Bounds on LiH₆⁷⁺ (centred octahedron, R = 1 bohr) carried over from other molecules

Two electrons move in the continuum around fixed nuclei: H(1) and H(2) are the poles of a regular octahedron and H(3), H(4), H(5) and H(6) go round its equator, all at a distance R from Li at its centre, where R = 1. In atomic units Ĥ = h₁ + h₂ + 1/r₁₂, with h = −∇²/2 − 3/r_Li − 1/r_H(1) − 1/r_H(2) − 1/r_H(3) − 1/r_H(4) − 1/r_H(5) − 1/r_H(6). Energies omit the nuclear repulsion, 6·3/1 + 12·1/1.4142 + 3·1/2 ≈ 27.985. The point group is Oh, with Li at (0, 0, 0) and H(1) at (0, 1.00, 0) and the others placed by symmetry. How well do certified results for other charges and sizes bound the energy E of its lowest singlet and triplet, with no new integral?

Bounds are rounded outwards (lower ones down, upper ones up), with L/κ and its weighted sum rounded down and the cost of missing charge up. Percentages come from the printed numbers.

Let another molecule have the certified lower bound L, and fit on some of these centres when enlarged κ times. Scaling gives κT − ΣZ/r + 1/r₁₂ ≥ L/κ with its charges Z, where T is the kinetic energy. Averaging over equivalent placings shares those charges out. From a library of solved molecules of comparable charge and size, a linear program picks some, with weights w that use no more repulsion than Ĥ has (Σw ≤ 1), and leave a share t = 1 − Σwκ ≥ 0 of T. If charges totalling z are missing once w is rounded down, they and tT are bounded like a hydrogenic atom, which costs z²/t for singlets and 5z²/(8t) for triplets. Then E is at least Σ wL/κ less that cost. Each row names a molecule, its charges and the centres that it is put on, and κ is the first two centres' distance here over that in the molecule (rounded up if irrational).

singlets of diatomics | L | κ | Z at Li | Z at H(1) | L/κ | w
Li₂⁴⁺ (3, 3) on H(1), H(2) | −10.670 | 2/3 = 2/3 | 0 | 1 | −16.005 | 1/6
Be₂⁶⁺ (4, 4) on Li, H(1) | −23.854 | 1/1 = 1 | 4 | 2/3 | −23.854 | 1/3
B₂⁸⁺ (5, 5) on Li, H(1) | −34.558 | 1/1 = 1 | 5 | 5/6 | −34.558 | 1/3
C₂¹⁰⁺ (6, 6) on H(1), H(2) | −43.354 | 2/1.5 = 4/3 | 0 | 2 | −32.516 | 1/6
weighted sum |  | 1 | 3 | 1 | −27.5575 | 1

No charge is missing, so E ≥ −27.5575.

singlets of up to five centres | L | κ | Z at Li | Z at H(1) | L/κ | w
B₃¹³⁺ (5, 5, 5) on H(1), Li, H(2) | −57.240 | 1/0.6 = 5/3 | 5 | 5/3 | −34.344 | 0.015
He₅⁸⁺ (2, 2, 2, 2, 2) on Li, H(1), H(3), H(2), H(5) | −15.761 | 1/1.25 = 0.8 | 2 | 4/3 | −19.702 | 0.445
BeH₄⁶⁺ (4, 1, 1, 1, 1) on Li, H(1), H(3), H(2), H(5) | −23.591 | 1/0.8 = 1.25 | 4 | 2/3 | −18.873 | 0.414
LiHe₂H⁶⁺ (3, 2, 2, 1) on Li, H(1), H(2), H(3) | −15.395 | 1/1.25 = 0.8 | 3 | 5/6 | −19.244 | 0.124
weighted sum |  | 0.9977 | 2.993 | 2993/3000 | −19.4823 | 0.998

With z = 0.007 + 6·7/3000 and t = 0.0023, E ≥ −19.4823 − 0.1918 = −19.6741.

singlets of up to seven centres | L | κ | Z at Li | Z at H(1) | L/κ | w
BeH₆⁸⁺ (4, 1, 1, 1, 1, 1, 1) on Li, H(1), H(2), H(3), H(4), H(5), H(6) | −25.631 | 1/1 = 1 | 4 | 1 | −25.631 | 1/28
He₅⁸⁺ (2, 2, 2, 2, 2) on Li, H(1), H(3), H(2), H(5) | −15.761 | 1/1.25 = 0.8 | 2 | 4/3 | −19.702 | 13/28
BeH₄⁶⁺ (4, 1, 1, 1, 1) on Li, H(1), H(3), H(2), H(5) | −23.591 | 1/0.8 = 1.25 | 4 | 2/3 | −18.873 | 3/7
LiHe₂H⁶⁺ (3, 2, 2, 1) on Li, H(1), H(2), H(3) | −15.395 | 1/1.25 = 0.8 | 3 | 5/6 | −19.244 | 1/14
weighted sum |  | 1 | 3 | 1 | −19.5258 | 1

No charge is missing, so E ≥ −19.5258. From above, the library's best singlet trial function for this shape, that of BeH₆⁸⁺ (4, 1, 1, 1, 1, 1, 1) on Li, H(1), H(2), H(3), H(4), H(5), H(6), with κ = 1, has T ≤ 13.849, 1/r₁₂ ≤ 2.215 and Σ1/r ≥ 7.425 at Li and 1.998 at H(1)/H(2)/H(3)/H(4)/H(5)/H(6), so E ≤ 13.849 + (2.215 − 3·7.425 − 6·1.998) ≤ −18.199.

triplets of diatomics | L | κ | Z at Li | Z at H(1) | L/κ | w
BeLi⁵⁺ (4, 3) on Li, H(1) | −17.246 | 1/1.25 = 0.8 | 4 | 0.5 | −21.558 | 0.61
C₂¹⁰⁺ (6, 6) on Li, H(1) | −49.728 | 1/0.8 = 1.25 | 6 | 1 | −39.783 | 0.093
C₂¹⁰⁺ (6, 6) on H(1), H(2) | −43.352 | 2/1.5 = 4/3 | 0 | 2 | −32.514 | 0.27
N₂¹²⁺ (7, 7) on H(1), H(2) | −57.681 | 2/1.5 = 4/3 | 0 | 7/3 | −43.261 | 0.026
weighted sum |  | 11987/12000 | 2.998 | 749/750 | −26.7538 | 0.999

With z = 0.002 + 6·1/750 and t = 13/12000, E ≥ −26.7538 − 0.0577 = −26.8115.

triplets of up to five centres | L | κ | Z at Li | Z at H(1) | L/κ | w
HeH₄⁴⁺ (2, 1, 1, 1, 1) on Li, H(1), H(3), H(2), H(5) | −5.985 | 1/2 = 0.5 | 2 | 2/3 | −11.970 | 0.096
He₅⁸⁺ (2, 2, 2, 2, 2) on Li, H(1), H(3), H(2), H(5) | −14.484 | 1/1.25 = 0.8 | 2 | 4/3 | −18.105 | 0.5
BeH₄⁶⁺ (4, 1, 1, 1, 1) on Li, H(1), H(3), H(2), H(5) | −18.201 | 1/0.8 = 1.25 | 4 | 2/3 | −14.561 | 0.403
weighted sum |  | 0.95175 | 2.804 | 1499/1500 | −16.0698 | 0.999

With z = 0.196 + 6·1/1500 and t = 0.04825, E ≥ −16.0698 − 0.5182 = −16.5880.

triplets of up to seven centres | L | κ | Z at Li | Z at H(1) | L/κ | w
H₇⁵⁺ (1, 1, 1, 1, 1, 1, 1) on Li, H(1), H(2), H(3), H(4), H(5), H(6) | −5.701 | 1/2 = 0.5 | 1 | 1 | −11.402 | 0.707
BeH₆⁸⁺ (4, 1, 1, 1, 1, 1, 1) on Li, H(1), H(2), H(3), H(4), H(5), H(6) | −20.294 | 1/1 = 1 | 4 | 1 | −20.294 | 0.292
weighted sum |  | 0.6455 | 1.875 | 0.999 | −13.9871 | 0.999

With z = 1.125 + 6·0.001 and t = 0.3545, E ≥ −13.9871 − 2.2553 = −16.2424. From above, the library's best triplet trial function for this shape, that of BeH₆⁸⁺ (4, 1, 1, 1, 1, 1, 1) on Li, H(1), H(2), H(3), H(4), H(5), H(6), with κ = 1, has T ≤ 10.909, 1/r₁₂ ≤ 1.053 and Σ1/r ≥ 5.162 at Li and 1.933 at H(1)/H(2)/H(3)/H(4)/H(5)/H(6), so E ≤ 10.909 + (1.053 − 3·5.162 − 6·1.933) ≤ −15.122.

Solving this system directly shows the losses. In brackets is each bound's distance from the direct upper bound, relative to the ionization energy (the ion's ground energy, from a separate trial function, less this level's upper bound: −10.465 + 19.133 = 8.668 for ¹A₁g, −10.465 + 15.674 = 5.209 for ³T₁u):

spin | direct enclosure | direct, without electron repulsion | carried lower bounds | carried upper bound
singlet | [−19.13432, −19.13311] | −20.930 (21%) | −27.5575 (97%), −19.6741 (6.2%), −19.5258 (4.5%) | −18.199 (11%)
triplet | [−15.675133, −15.674328] | −16.616 (18%) | −26.8115 (214%), −16.5880 (18%), −16.2424 (11%) | −15.122 (11%)

The carried bounds alone put the triplet at least 1.9566 above the singlet.